A bound from hypervirial identities for a quadratic-plus-quartic potential in three dimensions

(a) A particle in three dimensions has H = −∇² + V with V = 2r⁴ + 9r² (ħ²/2m = 1). E₀ is its lowest energy with angular momentum ℓ = 2. Bound E₀ from below using only the relations between the moments of an eigenstate.
(b) As in (a), with V = 9r⁴ + 9r².

Bounds are rounded outwards (lower ones down, upper ones up). Gaps and percentages come from the rounded numbers as printed.

(a) Writing ψ = r²Yf(r), with Y a spherical harmonic, makes f a radial function in 7 dimensions, with ∇²f = f″ + 6f′/r and weight r⁶.

In an eigenstate the commutator of H with rⁿ⁺¹ d/dr averages to zero. Eliminating f′² by the equation of motion leaves E⟨rⁿ⟩ = ⟨rⁿV + rⁿ⁺¹V′/(2n + 2)⟩ − (n(n − 5)(n + 5)/(4(n + 1)))⟨rⁿ⁻²⟩. A combination of these reads E⟨w⟩ = ⟨wU⟩, and if its weight w(r) is positive then E ≥ inf U.

Here
  n = 2: E⟨r²⟩ = ⟨10r⁶/3 + 12r⁴ + 7/2⟩
The weight w = r² gives wU = 10r⁶/3 + 12r⁴ + 7/2, and
  r²(U − 79/6) = 10r⁶/3 + 12r⁴ − 79r²/6 + 7/2 = (r² − 1/2)²(10r²/3 + 14) + 4r⁴/3 ≥ 0
so E₀ ≥ 79/6 > 13.16.

Add
  n = 4: E⟨r⁴⟩ = ⟨14r⁸/5 + 54r⁶/5 + 9r²/5⟩
  n = 6: E⟨r⁶⟩ = ⟨18r¹⁰/7 + 72r⁸/7 − 33r⁴/14⟩
The weight w = r⁶ − 3r⁴ + 3r² = r²(r² − 3/2)² + 3r²/4 gives wU = 18r¹⁰/7 + 66r⁸/35 − 112r⁶/5 + 471r⁴/14 − 27r²/5 + 21/2, and
  r²(r⁴ − 3r² + 3)(U − 15) = 18r¹⁰/7 + 66r⁸/35 − 187r⁶/5 + 1101r⁴/14 − 252r²/5 + 21/2 = (r² − 1/2)²[(r² − 2)²(18r²/7 + 2556/245) + (1056/245)(r² − 1/4)²] + r⁶/70 + 27r⁴/14 ≥ 0
so E₀ ≥ 15.

Upper bound. The mean energy of any trial state is at least E₀. The state f = e^(−ar²/2) has ⟨rⁿ⁺²⟩/⟨rⁿ⟩ = (n + 7)/(2a), and kinetic energy 7a/2. So ⟨H⟩ = 7a/2 + 63/(2a²) + 63/(2a), which has a minimum near a = 3.72, and a = 4 gives E₀ ≤ 14 + 63/32 + 63/8 = 763/32 < 23.85.

So 15.00 ≤ E₀ ≤ 23.85, a gap of 37% of the height above the bottom of the well. Numerically (uncertified) E₀ ≈ 23.744. On the same scale the lower bounds 13.16 and 15.00 miss it by 45% and 37%, and the upper by 0.45%.

(b) Here
  n = 2: E⟨r²⟩ = ⟨15r⁶ + 12r⁴ + 7/2⟩
The weight w = r² gives wU = 15r⁶ + 12r⁴ + 7/2, and
  r²(U − 95/6) = 15r⁶ + 12r⁴ − 95r²/6 + 7/2 = 15r²(r² − 1/3)² + 22(r² − 35/88)² + 7/352 ≥ 0
so E₀ ≥ 95/6 > 15.83.

Add
  n = 4: E⟨r⁴⟩ = ⟨63r⁸/5 + 54r⁶/5 + 9r²/5⟩
  n = 6: E⟨r⁶⟩ = ⟨81r¹⁰/7 + 72r⁸/7 − 33r⁴/14⟩
The weight w = r⁶ − 7r⁴/3 + 5r²/3 = r²(r² − 7/6)² + 11r²/36 gives wU = 81r¹⁰/7 − 669r⁸/35 − r⁶/5 + 247r⁴/14 − 21r²/5 + 35/6, and
  r²(3r⁴ − 7r² + 5)(U − 18) = 243r¹⁰/7 − 2007r⁸/35 − 273r⁶/5 + 2505r⁴/14 − 513r²/5 + 35/2 = (r² − 1/3)²[(243/7)r²(r² − 3/2)² + (2448/35)(r² − 7/6)² + 537r²/140 + 19/14] + 32(r² − 73/160)² + 617/5600 ≥ 0
so E₀ ≥ 18.

Upper bound. The state f = e^(−ar²/2) has ⟨rⁿ⁺²⟩/⟨rⁿ⟩ = (n + 7)/(2a), and kinetic energy 7a/2. So ⟨H⟩ = 7a/2 + 567/(4a²) + 63/(2a), which has a minimum near a = 5.02, and a = 5 gives E₀ ≤ 35/2 + 567/100 + 63/10 = 2947/100 = 29.47.

So 18.00 ≤ E₀ ≤ 29.47, a gap of 39% of the height above the bottom of the well. Numerically (uncertified) E₀ ≈ 29.387. On the same scale the lower bounds 15.83 and 18.00 miss it by 46% and 39%, and the upper by 0.28%.